Quantum Max Cut on a graph with 7 vertices and 15 edges

On 7 qubits, hᵢⱼ = (1 − SWAPᵢⱼ)/2 projects on a singlet. Bound the top eigenvalue λ of Σ hᵢⱼ over the 15 edges 1–2, 1–4, 1–7, 2–3, 2–6, 2–7, 3–4, 3–5, 3–7, 4–5, 4–6, 4–7, 5–6, 5–7, 6–7.

Bounds are rounded outwards (lower ones down, upper ones up). Percentages come from the printed bounds, and the share of λ that the matching achieves is rounded down.

Any state's score bounds λ from below. A maximum cut, {1,3,6,7} | {2,4,5}, misses 1–7, 3–7, 4–5, 6–7, and scores 11/2 as a product state. Singlets on the matching 1–7, 2–6, 3–5 leave 1/4 on the other edges, and score 3 + 12/4 = 6.

From above, a star of d edges has Σh ≤ (d+1)/2, so the positive parts of 2⟨h⟩ − 1 form a fractional matching. Its dual, yᵢ + yⱼ ≥ 1 with y = 1/2 on every vertex, gives λ ≤ (15 + 3.5)/2 = 9.25.

Squares of Hermitian operators are nonnegative, and expand by h² = h and {hᵢⱼ, hᵢₖ} = (hᵢⱼ + hᵢₖ − hⱼₖ)/2. Images are under (3 6).
  (7 − 3h₁₂ − 4(h₁₄ + h₁₇))² = 49 − 21h₁₂ − 26(h₁₄ + h₁₇) − 6(h₂₄ + h₂₇) − 8h₄₇, weight 19
  (10 − 4(h₁₂ + h₂₇) − 5(h₂₃ + h₂₆))² = 100 − 36(h₁₂ + h₂₇) − 42.5(h₂₃ + h₂₆) − 10(h₁₃ + h₁₆ + h₃₇ + h₆₇) − 8h₁₇ − 12.5h₃₆, weight 10
  (8 − 4(h₂₃ + h₃₄ + h₃₅) − 3h₃₇)² = 64 − 26(h₂₃ + h₃₄ + h₃₅) − 21h₃₇ − 8(h₂₄ + h₂₅ + h₄₅) − 6(h₂₇ + h₄₇ + h₅₇), weight 13, 2 images
  (6 − 2(h₁₄ + h₄₇) − 3(h₃₄ + h₄₅ + h₄₆))² = 36 − 9(h₁₄ + h₄₇) − 12(h₃₄ + h₄₅ + h₄₆) − 3(h₁₃ + h₁₅ + h₁₆ + h₃₇ + h₅₇ + h₆₇) − 2h₁₇ − 4.5(h₃₅ + h₃₆ + h₅₆), weight 30
  (2 − (h₃₅ + h₄₅ + h₅₆ + h₅₇))² = 4 − 1.5(h₃₅ + h₄₅ + h₅₆ + h₅₇) − 0.5(h₃₄ + h₃₆ + h₃₇ + h₄₆ + h₄₇ + h₆₇), weight 130
  (5 − 2(h₁₇ + h₂₇ + h₃₇ + h₄₇ + h₅₇ + h₆₇))² ≤ 25 − 6(h₁₇ + h₂₇ + h₃₇ + h₄₇ + h₅₇ + h₆₇) − 2(h₁₂ + h₁₄ + h₂₃ + h₂₆ + h₃₄ + h₃₅ + h₄₅ + h₄₆ + h₅₆) (non-edges dropped), weight 33
  (3 − 2(h₃₅ + h₃₇ + h₅₇))² = 9 − 6(h₃₅ + h₃₇ + h₅₇), weight 16, 2 images
The weighted sum is ≥ 0, with constant 19×49 + 10×100 + 2×13×64 + 30×36 + 130×4 + 33×25 + 2×16×9 = 6308. Dropping non-edges, each coefficient of −h should reach 829:
  1–2: 19×21 + 10×36 + 33×2 = 825, short by 4
  1–4: 19×26 + 30×9 + 33×2 = 830
  1–7: 19×26 + 10×8 + 30×2 + 33×6 = 832
  2–3, 2–6: 10×42.5 + 13×26 + 33×2 = 829
  2–7: 19×6 + 10×36 + 2×13×6 + 33×6 = 828, short by 1
  3–4, 4–6: 13×26 + 30×12 + 130×0.5 + 33×2 = 829
  3–5, 5–6: 13×26 + 30×4.5 + 130×1.5 + 33×2 + 16×6 = 830
  3–7, 6–7: 10×10 + 13×21 + 30×3 + 130×0.5 + 33×6 + 16×6 = 822, short by 7 each
  4–5: 2×13×8 + 30×12 + 130×1.5 + 33×2 = 829
  4–7: 19×8 + 2×13×6 + 30×9 + 130×0.5 + 33×6 = 841
  5–7: 2×13×6 + 30×3 + 130×1.5 + 33×6 + 2×16×6 = 831
Since h ≤ 1, λ ≤ (6308 + 19)/829 < 7.6321.

Diagonalization certifies 7.15792 ≤ λ ≤ 7.15793. Measured from the lower end, the stars are 29% off and these squares 6.6%. At level k of a hierarchy, a semidefinite program finds the best sum of squares of degree-k polynomials in Paulis or swaps:
  Pauli level 1 (16 moments): λ ≤ 9.5635, 34% off
  swap level 1 (81 moments): λ ≤ 7.2764, 1.7% off
  Pauli level 2 (81 moments): λ ≤ 7.2523, 1.3% off
  swap level 2 (141 moments, 0.8 s): λ ≤ 7.15793, <0.001% off

Uncertified ⟨h⟩ at swap level 1 (in brackets, the top eigenstate), for one edge of each symmetry class: 0.56 (0.52) on 1–2, 0.65 (0.63) on 1–4, 0.60 (0.57) on 1–7, 0.68 (0.66) on 2–3, 0.21 (0.25) on 2–7, 0.61 (0.67) on 3–4, 0.46 (0.29) on 3–5, 0.40 (0.43) on 3–7, 0.26 (0.24) on 4–5, 0.16 (0.13) on 4–7, 0.56 (0.70) on 5–7. The relaxation puts 7.730 on the 21 pairs within {1…7}, where a total spin ≥ 1/2 allows (7 − 1)(7 + 3)/8 = 7.5. That constraint alone gives 7.1629, closing 96% of the gap.

Total spin 7/2 scores 0. For each lower total spin S, the top eigenvalue, and its bound from swap level 1 with ⟨hS²⟩ = S(S+1)⟨h⟩ imposed:
  S = 5/2, irrep [6,1], dimension 7 − 1 = 6: 3.5; bound 3.501
  S = 3/2, irrep [5,2], dimension 21 − 7 = 14: x/2 ≈ 5.838, where x³ − 30x² + 296x − 958 = 0; bound 5.838
  S = 1/2, irrep [4,3], dimension 35 − 21 = 14: 7.158; bound 7.160
Only S = 1/2 has a bound reaching λ.

By the printed squares alone, the matching achieves 6/7.6321 ≥ 78.6% of λ.